He⁺ in a hard sphere with a cubic field, an electric field and a magnetic field

In atomic units and without spin, H = ½(p + A)² − 2/r + 8(x⁴ + y⁴ + z⁴ − 3x²y² − 3y²z² − 3z²x²) + 4z, with A = 2(−y, x, 0), in the continuum ball r < 1, with ψ = 0 at its wall. Enclose E, the lowest level with L_z ≡ 2 mod 4. Levels are counted within that sector.

Bounds are rounded outwards (lower ones and floors down, upper ones up). Gaps come from the printed numbers.

Split off U = 8(x⁴ + y⁴ + z⁴ − 3x²y² − 3y²z² − 3z²x²) + 4z + 2(x² + y²), which is at least −16/3 − 4 = −28/3 in the ball. The rest, including 2L_z, separates, and local energies bound its first levels:
level | orbital (m) | at least | with U = −28/3
1 | 3d (−2) | 9.31 | −0.03
2 | 3d (2) | 17.31 | 7.97
3 | 4f (−2) | 17.36 | 8.02
4 | 4f (2) | 25.36 | 16.02
5 | 5g (−2) | 26.58 | 17.24
6 | 4d (−2) | 33.25 | 23.91

Try f = r²(1 − r)Y(2, −2), where Y(ℓ, m) are normalized spherical harmonics with Condon–Shortley signs.
  (x⁴ + y⁴ + z⁴ − 3x²y² − 3y²z² − 3z²x²)Y(2, −2) = r⁴[(5/21)Y(2, 2) + (1/21)Y(2, −2) − (10√3/231)Y(4, 2) − (10√3/77)Y(4, −2) + (0.011231)Y(6, 2) + (5√182/429)Y(6, −2) + (5√10010/2002)Y(6, −6)], and ⟨r⁴⟩ = 42/143.
  zY(2, −2) = r[(√7/7)Y(3, −2)], and ⟨r⟩ = 7/10.
  (x² + y²)Y(2, −2) = r²[(6/7)Y(2, −2) − (2√3/21)Y(4, −2)], and ⟨r²⟩ = 28/55.
With ⟨½p²⟩ = 18 and ⟨1/r⟩ = 3/2, E ≤ 18 − 3 − 4 + 16/143 + 48/55 ≤ 11.99, and the variance is 146.9. Temple's bound E ≥ ⟨H⟩ − variance/(ρ − ⟨H⟩) needs a floor ρ under level 2 but above ⟨H⟩, and 7.97 is too low.

To raise it, replace U by sU − (28/3)(1 − s), so that every level rises with s. A floor ρ for one level then stays valid at larger s. There, each negative root of (H − ρ)v = μ(H − ρ)²v in a basis gives a floor ρ + 1/μ for one of the levels below (Lehmann). With 368 polynomials, and each s chosen beforehand from their Ritz values:
s | floor used | new floors, from level 1 | seconds, given the matrices
0.65 | 23.91 for level 6 | 6.49, 14.20, 14.50, 22.21, 23.54 | 0.04
0.75 | 23.54 for level 5 | 7.47, 15.15, 15.49, 23.16 | 0.04
1 | 23.16 for level 4 | 9.92, 17.51, 17.96 | 0.04
With ρ = 17.51 as the floor for level 2, the single function f gives E ≥ 11.985 − 146.9/5.525 ≥ −15. Three orthogonal functions, each normalized, do better:
function | row of H | row of H² | coefficient
r²(1 − r)Y(2, 2) | 19.9846, 0.5594, 0.3471 | 546.251, 25.025, 35.833 | −1
r²(1 − r)Y(2, −2) | 0.5594, 11.9846, 7.6227 | 25.025, 290.497, 786.801 | 30
r²(1 − r)(r − 7/10)Y(2, −2) | 0.3471, 7.6227, 41.4063 | 35.833, 786.801, 3454.160 | −7
That mixture has ⟨H⟩ ≈ 9604.7947/950 ≈ 10.1103, ⟨H²⟩ ≈ 99791.133/950 ≈ 105.043 and variance 2.82, so 9.72 ≤ E ≤ 10.12.

Lehmann's lower bound is Temple's for the best mixture. Here it and Ritz's upper bound use polynomials in r, x, y and z that vanish at the wall, and Δ ≈ 7.59 is the distance to level 2.
degree | functions | Lehmann from 17.51 | Ritz | gap/Δ | seconds, given the matrices
3 | 2 | −15 | 12 | 3.6 | 0.003
4 | 6 | 9.74 | 10.03 | 0.038 | 0.003
5 | 12 | 9.75 | 9.96 | 0.028 | 0.003
6 | 20 | 9.882 | 9.936 | 0.0071 | 0.004
7 | 32 | 9.895 | 9.928 | 0.0043 | 0.004
9 | 68 | 9.92395 | 9.92419 | 3.2e-5 | 0.006
11 | 122 | 9.924146 | 9.924173 | 3.6e-6 | 0.01
13 | 200 | 9.92417165 | 9.92417178 | 1.7e-8 | 0.02
The first floor, 7.97, is below E itself.

The best function has ⟨x⁴ + y⁴ + z⁴ − 3x²y² − 3y²z² − 3z²x²⟩ ≈ −0.00427 (f has 0.0140), ⟨z⟩ ≈ −0.0691 (f has 0) and ⟨x² + y²⟩ ≈ 0.355 (f has 0.436), and its largest weights are 0.9773 on Y(2, −2), 0.0181 on Y(3, −2), 0.0024 on Y(2, 2), 0.0019 on Y(4, −2) and 2.4e-4 on Y(6, −6) (uncertified).

Scaling the applied fields:
factor | steps in s | level 2's floor before | after | lower | upper
0.1 | 1 | 12.77 | 13.72 | 12.9219 | 12.9220
0.3 | 1 | 11.71 | 14.59 | 12.1801 | 12.1802
0.7 | 2 | 9.57 | 16.45 | 10.8291 | 10.8292
1 | 3 | 7.97 | 17.51 | 9.9241 | 9.9242
1.3 | 4 | 4.02 | 16.59 | 9.1035 | 9.1036